Entropy of a four-state model with anisotropic exclusions on the square lattice

Each site of the infinite square lattice is in one of the states a, b, c, d. Neighbours along x may not form the pairs cc, cd or dd, and neighbours along y may not form the pairs ab, ad or bc, in either order. All allowed configurations have weight 1. Bound κ = lim Z^(1/N), where Z sums these weights on a rectangle of N sites with free boundaries. The entropy per site is ln κ.

Bounds are rounded outwards (lower ones down, upper ones up), and the gaps between them come from the printed numbers.

Let λₙ and μₙ be the growth factors of Z per row on an open strip and on a cylinder, with rows of n sites along x. Building Z column by column instead uses a matrix S that is symmetric, because the weights are mirror symmetric. Rayleigh's principle for S, with half of a strip as trial vector, gives κ^(n−m) ≥ λₙ/λₘ for odd m < n, and tr Sⁿ gives κⁿ ≤ μₙ for even n (Calkin–Wilf).

Each growth factor is the top eigenvalue of a transfer matrix T. Rows equivalent under spatial symmetry or exchanging a with b and c with d form one class. Entry (i, j) sums the weights of all rows of class j that can follow one of class i. Rows that are forbidden, or that nothing can follow, are left out.

Strip of 1, on a, c: T = [1 1; 1 2], so λ₁ = (3 + √5)/2 ≈ 2.6180.
Strip of 2, on aa, ab, ac, ad: T = [1 0 2 0; 0 1 0 2; 1 0 2 1; 0 1 1 2] has the characteristic factor x² − 4x + 1, so λ₂ = 2 + √3 ≈ 3.7321. Closing it changes nothing, so μ₂ = λ₂.
Strip of 3, on aaa, aab, aac, aad, aba, abc, abd, aca, acb, ada, cac, cad, cbc: T = [1 0 2 0 0 0 0 1 0 0 1 0 0; 0 1 0 1 0 0 1 0 1 0 0 1 0; 1 0 2 1 0 0 0 1 0 0 1 1 0; 0 1 1 1 0 0 1 0 1 0 1 1 0; 0 0 0 0 1 2 0 0 0 1 0 0 1; 0 0 0 0 1 2 1 0 0 1 0 1 1; 0 1 0 1 0 1 1 0 1 0 0 1 1; 1 0 2 0 0 0 0 1 0 1 1 0 0; 0 1 0 1 0 0 1 0 2 0 0 1 0; 0 0 0 0 1 2 0 1 0 1 0 0 1; 1 0 2 2 0 0 0 1 0 0 1 2 1; 0 1 1 1 0 1 1 0 1 0 1 2 1; 0 0 0 0 1 2 2 0 0 1 1 2 1] maps (6, 6, 9, 9, 6, 9, 9, 7, 7, 7, 14, 14, 14) to (45, 45, 68, 68, 45, 68, 68, 52, 52, 52, 105, 105, 105), so 52/7 ≤ λ₃ ≤ 68/9. Numerically, λ₃ ≈ 7.5126.
Cylinder of 3, on aaa, aab, aac, aad, abc: T = [1 0 3 0 0; 0 1 0 1 2; 1 0 3 1 0; 0 1 1 1 2; 0 1 0 1 3] has the characteristic factor x² − 5x + 1, so μ₃ = (5 + √21)/2 ≈ 4.7913.
Cylinder of 4, on aaaa, aaab, aaac, aaad, aabb, aabc, aabd, abab, abac, abad, acac, acad, acbc, acbd, adad: T = [1 0 4 0 0 0 0 0 0 0 2 0 0 0 0; 0 1 0 1 0 2 0 0 1 0 0 1 1 0 0; 1 0 4 1 0 0 0 0 0 0 2 1 0 0 0; 0 1 1 1 0 2 0 0 1 0 1 1 1 0 0; 0 0 0 0 1 0 4 0 0 0 0 0 0 2 0; 0 1 0 1 0 2 1 0 1 0 0 1 1 1 0; 0 0 0 0 1 1 4 0 0 0 0 0 1 2 0; 0 0 0 0 0 0 0 1 0 4 0 0 0 0 2; 0 1 0 1 0 2 0 0 1 1 0 1 1 0 1; 0 0 0 0 0 0 0 1 1 4 0 1 0 0 2; 1 0 4 2 0 0 0 0 0 0 2 2 0 0 1; 0 1 1 1 0 2 0 0 1 1 1 2 1 0 1; 0 1 0 1 0 2 2 0 1 0 0 1 2 2 0; 0 0 0 0 1 2 4 0 0 0 0 0 2 3 0; 0 0 0 0 0 0 0 1 2 4 1 2 0 0 2] has the characteristic factor x² − 10x + 1, so μ₄ = 5 + 2√6 ≈ 9.8990.

Each eigenvalue lies between a Rayleigh quotient and the largest ratio (Tv)ᵢ/vᵢ of a positive vector (Collatz–Wielandt), and what follows uses those enclosures unrounded, or the exact values. The table takes the best m, and gives the least gap so far in ln κ over the entropy, Δ ≈ 0.560 per site. The time at n = 5 includes finding μ₅.
n | m | κ ≥ | κ ≤ | gap/Δ | time
2 | 1 | 1.4255 | 1.9319 | 54% | <0.01 s
3 | 1 | 1.6939 | – | 23% | <0.01 s
4 | 1 | 1.6673 | 1.7738 | 8.2% | <0.01 s
5 | 3 | 1.7261 | – | 4.9% | 0.01 s
6 | 3 | 1.7159 | 1.7549 | 3.0% | 0.04 s
7 | 5 | 1.7402 | – | 1.5% | 0.05 s
8 | 5 | 1.7363 | 1.7514 | 1.1% | 2 s
9 | 7 | 1.7461 | – | 0.54% | 2 s

Parity matters here: λ₃/λ₂ = 2.013 exceeds κ and μ₃^(1/3) = 1.686 is below κ. The trial vector may also weight the states a, b, c, d along each side of the strip: (2, 2, 1, 1) lifts √(λ₃/λ₁) from 1.6939 to 1.7474, and (3, 0, 2, 2) lifts √(λ₅/λ₃) from 1.7261 to 1.7498. Strips and cylinders with rows along y give 1.7501 ≤ κ ≤ 1.8688 up to n = 6.

Altogether 1.7501 ≤ κ ≤ 1.7514, so 0.55967 ≤ ln κ ≤ 0.56042. With activities exp(∓0.2) for state a, μ₈ gives κ ≤ 1.6975 and κ ≤ 1.9473. By convexity, with κ ≥ 1.7501, its share ρ of the sites obeys 0.15 ≤ ρ ≤ 0.54.